N–H stretches of thiourea with 3 quanta

In thiourea (SMILES NC(N)=S), take 2 N–H bonds that share their N atom, namely those of one NH₂ group, and no other motion. With Δrᵢ a bond's extension and Morse parameters a = (2.12, 2.16) Å⁻¹, let xᵢ = aᵢΔrᵢ ∈ ℝ, pᵢ = −i∂/∂xᵢ and yᵢ = 1 − exp(−xᵢ). Masses, angles and B3LYP/def2-SVP force constants, rounded, give in cm⁻¹

H = 80.6p₁² + 83.7p₂² − 5p₁p₂ + 41800y₁² + 39000y₂² − 470y₁y₂.

With eigenvalues E₀ ≤ E₁ ≤ … counted by multiplicity, enclose the cluster E₆ to E₉, in which the bonds share 3 quanta. All claims are about this model, not about experiment.

Bounds, including derived ones and the highest Ritz value, are rounded outwards (lower ones down, upper ones up), and the fraction paid for each cross term is rounded up. Percentages come from the printed numbers.

Uncoupled, the Morse levels are 3671.011(v + ½) − 80.6(v + ½)² for bond 1 and 3613.475(v + ½) − 83.7(v + ½)² for bond 2. In products of those states the cluster's diagonal energies are 13645.3 for |30⟩; 13902.1 for |21⟩; 13832.1 for |12⟩; 13435.5 for |03⟩. Moving one quantum gives elements such as ⟨30|H|21⟩ = −99.1, ⟨21|H|12⟩ = −114.4 and ⟨12|H|03⟩ = −98.6; for harmonic bonds 1 and 2 with a single quantum it would be −2.5·22.17 − 235/22.17 = −66.0, where 22.17 is the geometric mean of √(41800/80.6) and √(39000/83.7). The eigenvalues of this block are the usual local-mode estimate, and are not bounds.

To count levels, pay for each cross term out of its two squares (2|ab| ≤ a² + b²). That leaves 0.969 of the pᵢ² terms and 0.994 of the yᵢ² terms, so H is at least a sum of Morse oscillators with levels 3602.805(v + ½) − 78.1014(v + ½)² for bond 1 and 3546.338(v + ½) − 81.1053(v + ½)² for bond 2. It gives E₆ ≥ 13200.5, which is 209 too low. But it has just 10 states with at most 3 quanta, and the lowest of the others, |04⟩, proves E₁₀ ≥ 16098.

That is 2089 above the highest Ritz value in those 10 products, 14008.98, so Temple's inequality, with that Ritz vector's variance, gives E₉ ≥ 14004.14. For the other levels it would divide by spacings inside the cluster. Lehmann's method needs only the outer gap: if (H − λ)(H − 16098) is negative on a j-dimensional space, then E_(10−j) > λ. The table gives the distance between Lehmann's and Ritz's bounds before rounding (but with their floating-point margins), for three levels and for the widest in the cluster, which is also given relative to the cluster's spread of 598.

quanta in the basis | functions | E₀ | E₆ | E₉ | widest | widest/spread | time
≤ 3 | 10 | 0.0011 | 2.8 | 4.8 | 5.7 | 0.95% | 20 ms
≤ 5 | 21 | 1.3×10⁻⁵ | 0.52 | 0.26 | 0.71 | 0.12% | 30 ms
≤ 7 | 36 | 4.8×10⁻⁷ | 0.013 | 0.0061 | 0.015 | 0.0025% | 40 ms
≤ 9 | 55 | 2.0×10⁻⁷ | 0.00060 | 0.00025 | 0.00060 | 0.00010% | 50 ms

The best enclosures are 3600.65969 ≤ E₀ ≤ 3600.65970 and the following. The last column is the Ritz state's weight on products with all quanta in one bond, uncertified.

level | enclosure | block's eigenvalue | which is | weight
E₆ | [13409.0498, 13409.0505] | 13410.029 | too high | 0.93
E₇ | [13603.9940, 13603.9946] | 13605.09 | too high | 0.84
E₈ | [13789.8862, 13789.8868] | 13791.56 | too high | 0.17
E₉ | [14007.1004, 14007.1008] | 14008.39 | too high | 0.05

The same calculation encloses the lower clusters. The lowest 2 levels of a cluster span [138.67, 138.68] with 1 quantum, [133.15, 133.16] with 2 and [194.94, 194.95] with 3.

Gaps and ratios use the printed bounds unless stated. Intermediate decimals and uncertified values are each rounded from full precision.